Bounds along a uniform stretch of B₃¹³⁺ (line)

Two electrons move in the continuum around fixed nuclei: B(1), B(2) and B(3) lie on a line in that order, with spacing R. In atomic units Ĥ = h₁ + h₂ + 1/r₁₂ + 62.5/R, with h = −∇²/2 − 5/r_B(1) − 5/r_B(2) − 5/r_B(3), and the last term of Ĥ is the Coulomb energy among the centres. The point group is D∞h, of whose rotations about the z axis only multiples of 45° are used to sort the states. Enclose the lowest singlet and triplet at R = 0.4, 0.6 and 1, and the two-electron levels between those sizes.

Bounds are rounded outwards (lower ones down, upper ones up), with a²L rounded down and the tangents' coefficients up. Gaps come from the printed numbers.

Certified lower bounds on the lowest few levels of h are:

R | 1σg | 1σu | 2σg | 1πu
0.4 | −38.107 | −29.338 | −20.795 | −18.466
0.6 | −29.929 | −25.037 | −21.720 | −15.427
1 | −22.651 | −20.152 | −19.796 | −11.806

The electrons' repulsion is positive, so filling those levels gives a lower bound, called bare. Bazley's bound restores part of the repulsion, by the Cauchy–Schwarz inequality 1/r₁₂ ≥ (Q r₁₂ Q)⁻¹ on a set Q of orbital pairs. Correlated Gaussians give the upper bound. If that lies below Bazley's bound ρ on the next level of the same symmetry (or a later one, if several are treated together), their residual, weighted by the inverse kinetic energy, gives a third lower bound (Temple and Lehmann). The lowest singlet has no node and so is totally symmetric, while for other spins the lower bounds are taken over every symmetry and Gaussians are tried in the likeliest. The leading configurations' weights are uncertified. These first tables omit the Coulomb energy among the centres, and give in brackets the gap to the upper bound as a share of the trial function's mean electron repulsion W.

R | lowest singlet found | W | bare | Bazley | ρ | best enclosure
0.4 | ¹Σg⁺ (1σg)² over 99% | 3.037 | −76.214 | −73.236 (6.0%) | −56.95 | [−73.0526308, −73.0526054] (0.00084%)
0.6 | ¹Σg⁺ (1σg)² 98% | 2.438 | −59.858 | −57.439 (8.2%) | −49.69 | [−57.2398784, −57.2398104] (0.0028%)
1 | ¹Σg⁺ (1σg)² 85%, 1σg 2σg 14% | 1.955 | −45.302 | −43.015 (7.7%) | −40.96 | [−42.864415, −42.864094] (0.016%)

R | lowest triplet found | W | bare | Bazley | ρ | best enclosure
0.4 | ³Σu⁺ 1σg 1σu over 99% | 1.810 | −67.445 | −65.631 (1.5%) | −48.79 | [−65.6046668, −65.6046380] (0.0016%)
0.6 | ³Σu⁺ 1σg 1σu over 99% | 1.374 | −54.966 | −53.593 (3.1%) | −45.63 | [−53.5511074, −53.5510563] (0.0037%)
1 | ³Σu⁺ 1σg 1σu over 99% | 0.961 | −42.803 | −41.829 (1.4%) | −39.37 | [−41.815868, −41.815647] (0.023%)

R | triplet − singlet with Bazley's bounds | with the best
0.4 | [7.4216054, 7.6313620] | [7.4479386, 7.4479928]
0.6 | [3.6468104, 3.8879437] | [3.6887030, 3.6888221]
1 | [1.035094, 1.199353] | [1.048226, 1.048768]

Scaling lengths by R turns R²Ĥ into a kinetic energy plus R times a fixed potential, so for the total energy R²E is concave. At each size a, adding the centres' unrounded energy gives totals L ≤ E ≤ U. Chords of a²L bound R²E from below, and the trial function, of kinetic energy T, gives the tangent a²T + a(U − T)R from above. U is raised by 0.0001, which covers the rounding of T for R ≥ a/2.

a | singlet [L, U] | T | a²L | tangent | halfway to the next size
0.4 | [83.1973, 83.1975] | 29.5609 | 13.3115 | 4.7298 + 21.4547R | E(0.5) ∈ [60.4, 61.9]
0.6 | [46.9267, 46.9270] | 22.9062 | 16.8936 | 8.2463 + 14.4125R | E(0.8) ∈ [28.5, 31.0]
1 | [19.6355, 19.6361] | 20.9724 | 19.6355 | 20.9724 − 1.3363R | —

a | triplet [L, U] | T | a²L | tangent | halfway to the next size
0.4 | [90.6453, 90.6455] | 34.2251 | 14.5032 | 5.4761 + 22.5682R | E(0.5) ∈ [65.4, 67.1]
0.6 | [50.6155, 50.6158] | 26.1192 | 18.2215 | 9.4030 + 14.6980R | E(0.8) ∈ [30.3, 33.1]
1 | [20.6841, 20.6845] | 23.8692 | 20.6841 | 23.8692 − 3.1847R | —